Two-electron density-matrix bounds for guanidine (CH₅N₃), (8e, 8o)

The model geometry is C1, with these bond lengths in Å: C–N1 1.38; C–N2 1.39; C–N3 1.27; N1–H1 1.01; N1–H2 1.01; N2–H3 1.01; N2–H4 1.01; N3–H5 1.01. Angles: N2–C–N1 114°, N3–C–N1 119°, H1–N1–C 116°, H2–N1–C 112°, H3–N2–C 117°, H4–N2–C 116°, H5–N3–C 114°. Dihedrals: N2–C–N1–H1 32°, N3–C–N1–H1 −148°, H2–N1–C–N2 166°, H3–N2–C–N1 22°, H4–N2–C–N1 161°, H5–N3–C–N1 −175°. H is the Coulomb Hamiltonian of 8 electrons in the 8 natural orbitals of a singlet CASSCF/def2-SVP solution, with 12 inner orbitals kept full. This finite model is defined by its integrals in double precision, and its lower bounds say nothing about the continuum.

Orbitals (main atomic weights):
1: σ(C–N2); N2 2p 49%, C 2p 29%
2: σ(N2–H3); N2 2p 51%, H3 1s 34%
3: σ(N3–H5); N3 2p 48%, H5 1s 36%
4: π(C–N3); N3 2p 68%, C 2p 26%
5: π*(C–N3); C 2p 51%, N3 2p 31%
6: σ*(N3–H5); H5 1s 53%, N3 2p 27%
7: σ*(N2–H3); H3 1s 49%, N2 2p 19%, non-valence 10%
8: σ*(C–N2); N2 2p 31%, C 2p 27%, C 2s 19%

The determinant Φ with occupations |22220000⟩ lies at −203.9745 hartree. E is H's lowest singlet eigenvalue, in millihartree (mEh) from there, and −E will be called the correlation energy. How closely does each positivity condition bound E, and what does it forbid?

Energy bounds are rounded outwards (lower ones down, upper ones up). The gaps and percentages that follow come from the printed numbers, and are rounded down where marked ≥.

⟨H⟩ is linear in the one- and two-electron density matrices (the moments), so its minimum under conditions that every state obeys is a lower bound, here certified in interval arithmetic. The minimizing moments are called the optimum. With annihilators a, occupations n = a†a and their total N, ⟨B†B⟩ ≥ 0 for any linear combination B of monomials aa (D), a†a† (Q) or a†a (G). For aaa (T1) or a†aa (T2), the three-electron terms cancel in ⟨B†B + BB†⟩ ≥ 0. The moments are spin-invariant, and obey the sum rules ⟨X(N − 8)⟩ = ⟨XS_z⟩ = 0 for X = 1 or a†a. So the 8 electrons form 10 singlet and 18 triplet pairs, as do the 8 holes. The 1,108 distinct moments fill blocks of these sizes.
operators | size
D, Q, spin 0 | 36
D, Q, spin 1 | 28
G, spin 0 | 64
G, spin 1 | 64
T1, spin 1/2 | 168
T1, spin 3/2 | 56
T2, spin 1/2 | 512
T2, spin 3/2 | 224

H couples Φ by V = 149 mEh to a function with occupations |22202000⟩ that lies Δ = 939 above it, so those two alone reach about Δ/2 − √(V² + Δ²/4) = −23. Full CI (1,764 singlet functions) gives a state Ψ with the leading weights |22220000⟩ 0.950, |22202000⟩ 0.020, |22020200⟩ 0.0065, |20220020⟩ 0.0057, |22111100⟩ 0.0040, |02220002⟩ 0.0039 and occupations 1.984, 1.982, 1.979, 1.953, 0.048, 0.021, 0.018, 0.015. Ψ proves E ≤ −88.3226 and is numerically exact, so a lower bound's gap to that is its own slack. Among cheaper upper bounds, CISD (153 functions) gives −85.1, CISDT (569 functions) gives −85.2 and CISDTQ (1,195 functions) gives −88.280.

In the ladder, Pauli caps each spin orbital at one electron. An eigenvalue is the least value of a condition's mean square over B with coefficients of norm 1, and the last column has those below −10⁻⁵ of the next two conditions, at each optimum.
conditions | E ≥ | gap | gap over −E | seconds | eigenvalues
D | −6102 | 6013.6774 | 6809% | 0.5 | Q −3.0, G −12
D+Pauli | −4777 | 4688.6774 | 5309% | 0.5 | Q −1.0, G −6.0
DQ | −529 | 440.6774 | 499% | 0.5 | G −3.0, T1 −0.50
DG | −95.84 | 7.5174 | 8.5% | 0.7 | Q −0.019, T1 −0.018
DQG | −93.73 | 5.4074 | 6.1% | 0.9 | T1 −0.0042, T2 −0.0081
DQG+T1 | −89.472 | 1.1494 | 1.3% | 1.7 | T2 −0.0030
DQG+T2 | −88.4677 | 0.1451 | 0.16% | 18 | –
DQG+T1+T2 | −88.4672 | 0.1446 | 0.16% | 18 | –

D alone lets orbital 3 [σ(N3–H5)] hold 3.39 electrons, and Pauli closes 22% of the D gap.

The D+Pauli optimum violates Q, for example on orbitals 2 [σ(N2–H3)] and 3 [σ(N3–H5)]. For B = a†₂↑a†₃↑, B†B = (1−n₂↑)(1−n₃↑) = 1 − n₂↑ − n₃↑ + n₂↑n₃↑ has the rounded mean 0.000 in Ψ, but −0.837 in that optimum. In all, Q closes 91% of the D+Pauli gap. Imposing this inequality alone gains next to nothing. All of Q on these 2 orbitals gives E ≥ −4114, or 16% of the gain from Q.

The DQ optimum violates G, for example on orbitals 1 [σ(C–N2)], 4 [π(C–N3)], 6 [σ*(N3–H5)] and 8 [σ*(C–N2)]. Take B₁ = a†₆↑a₈↓ and B₂ = a†₄↑a₁↓.
rounded mean of | Ψ | DQ
B₁†B₁ = (1−n₆↑)n₈↓ = n₈↓ − n₆↑n₈↓ | 0.007 | −0.121
B₂†B₂ = n₁↓(1−n₄↑) = n₁↓ − n₁↓n₄↑ | 0.023 | −0.159
B₁†B₂ = a†₈↓a₆↑a†₄↑a₁↓ = a†₄↑a†₈↓a₆↑a₁↓ | 0.000 | 0.744
The last column's −0.159 for B₂ is already impossible, and the cross term makes it worse. For B = B₁ − B₂, ⟨B†B⟩ = −0.121 − 0.159 − 2×0.744 = −1.768, against 0.030 in Ψ. In all, G closes 99% of the DQ gap. Imposing this 2×2 block alone gains next to nothing. All of G on these 4 orbitals gives E ≥ −436, or 21% of the gain from G.

The DG optimum violates Q, for example on orbitals 3 [σ(N3–H5)], 4 [π(C–N3)] and 5 [π*(C–N3)]. Take B₁ = a†₅↑a†₅↓, B₂ = a†₄↑a†₄↓ and B₃ = a†₃↑a†₃↓.
rounded mean of | Ψ | DG
B₁†B₁ = (1−n₅↑)(1−n₅↓) = 1 − n₅↑ − n₅↓ + n₅↑n₅↓ | 0.973 | 0.973
B₂†B₂ = (1−n₄↑)(1−n₄↓) = 1 − n₄↑ − n₄↓ + n₄↑n₄↓ | 0.021 | 0.022
B₃†B₃ = (1−n₃↑)(1−n₃↓) = 1 − n₃↑ − n₃↓ + n₃↑n₃↓ | 0.007 | 0.008
B₁†B₂ = a₅↓a₅↑a†₄↑a†₄↓ = a†₄↑a†₄↓a₅↓a₅↑ | −0.143 | −0.148
B₁†B₃ = a₅↓a₅↑a†₃↑a†₃↓ = a†₃↑a†₃↓a₅↓a₅↑ | −0.008 | −0.026
B₂†B₃ = a₄↓a₄↑a†₃↑a†₃↓ = a†₃↑a†₃↓a₄↓a₄↑ | 0.002 | −0.006
For B = B₁ + 5B₂ + 3B₃, the last column gives ⟨B†B⟩ = 0.973 + 25×0.022 + 9×0.008 − 10×0.148 − 6×0.026 − 30×0.006 = −0.221, against 0.143 in Ψ. In all, Q closes 28% of the DG gap. Imposing this 3×3 block alone gives E ≥ −95.59, or 12% of the gain from Q. All of Q on these 3 orbitals gives E ≥ −95.59, or 12% of that gain.

The DQG optimum violates T1, for example on orbitals 3 [σ(N3–H5)], 4 [π(C–N3)], 5 [π*(C–N3)] and 6 [σ*(N3–H5)]. Take B₁ = a₆↓a₄↑a₃↑ and B₂ = a₅↑a₄↓a₄↑ (braces are anticommutators).
rounded mean of | Ψ | DQG
{B₁†, B₁} = n₃↑n₄↑n₆↓ + (1−n₃↑)(1−n₄↑)(1−n₆↓) = 1 − n₃↑ − n₄↑ − n₆↓ + n₃↑n₄↑ + n₃↑n₆↓ + n₄↑n₆↓ | 0.0017 | 0.0008
{B₂†, B₂} = n₄↑n₄↓n₅↑ + (1−n₄↑)(1−n₄↓)(1−n₅↑) | 0.0006 | −0.0001
{B₁†, B₂} = −[n₄↑ + (1−n₄↑)]a†₃↑a†₆↓a₅↑a₄↓ = −a†₃↑a†₆↓a₅↑a₄↓ | 0.0003 | 0.0017
The last column's −0.0001 for B₂ is already impossible, and the cross term makes it worse. For B = B₁ − B₂, ⟨B†B + BB†⟩ = 0.0008 − 0.0001 − 2×0.0017 = −0.0027, against 0.0017 in Ψ. In all, T1 closes 79% of the DQG gap. Imposing this 2×2 block alone gives E ≥ −93.63, or 2.3% of the gain from T1. All of T1 on these 4 orbitals gives E ≥ −93.39, or 8.0% of that gain.

The DQG optimum violates T2, for example on orbitals 3 [σ(N3–H5)], 4 [π(C–N3)], 5 [π*(C–N3)] and 6 [σ*(N3–H5)]. Take B₁ = a†₅↓a₆↑a₅↑ and B₂ = a†₃↓a₅↑a₄↑.
rounded mean of | Ψ | DQG
{B₁†, B₁} = n₅↑(1−n₅↓)n₆↑ + (1−n₅↑)n₅↓(1−n₆↑) = n₅↓ − n₅↑n₅↓ + n₅↑n₆↑ − n₅↓n₆↑ | 0.0016 | 0.0009
{B₂†, B₂} = (1−n₃↓)n₄↑n₅↑ + n₃↓(1−n₄↑)(1−n₅↑) | 0.0004 | 0.0001
{B₁†, B₂} = −[n₅↑ + (1−n₅↑)]a†₃↓a†₆↑a₅↓a₄↑ = −a†₃↓a†₆↑a₅↓a₄↑ | 0.0003 | 0.0017
In the last column the cross term's size exceeds the Cauchy–Schwarz limit √(0.0009×0.0001) = 0.0003. For B = B₁ − B₂, ⟨B†B + BB†⟩ = 0.0009 + 0.0001 − 2×0.0017 = −0.0024, against 0.0014 in Ψ. In all, T2 closes 97% of the DQG gap. Imposing this 2×2 block alone gives E ≥ −93.66, or 1.3% of the gain from T2. All of T2 on these 4 orbitals gives E ≥ −93.24, or 9.3% of that gain.

T2 closes 87% of the DQG+T1 gap. Its eigenvalue −0.0030 at that optimum belongs to B = 0.48 n₅↑a₄↑ + 0.44 n₅↓a₄↑ − 0.39 n₄↓a₄↑ − 0.23 a†₆↑a₅↑a₃↑ − 0.21 a†₄↓a₅↓a₅↑ + …

The optima's moments, here and above, are uncertified. In this selection, n with no arrow counts both spins.
rounded mean of | Ψ | DQG+T1+T2 | DQG+T1 | DQG | DQ
n₁ | 1.984 | 1.984 | 1.984 | 1.983 | 1.000
n₂ | 1.982 | 1.982 | 1.981 | 1.981 | 1.000
n₃ | 1.979 | 1.978 | 1.978 | 1.977 | 1.000
n₄ | 1.953 | 1.952 | 1.952 | 1.949 | 1.000
n₅ | 0.048 | 0.048 | 0.049 | 0.051 | 1.000
n₆ | 0.021 | 0.021 | 0.022 | 0.023 | 1.000
n₇ | 0.018 | 0.019 | 0.019 | 0.019 | 1.000
n₈ | 0.015 | 0.015 | 0.016 | 0.017 | 1.000
a†₅↑a†₅↓a₄↓a₄↑ | −0.143 | −0.143 | −0.144 | −0.148 | −0.004
a†₆↑a†₆↓a₃↓a₃↑ | −0.082 | −0.083 | −0.084 | −0.086 | −0.007
a†₇↑a†₇↓a₂↓a₂↑ | −0.077 | −0.077 | −0.078 | −0.080 | 0.014

So −88.4672 ≤ E ≤ −88.3226. CISD provably holds at least 85.1/93.73 ≥ 90.7% of the correlation energy by DQG, and 85.1/88.4672 ≥ 96.1% by DQG+T1+T2.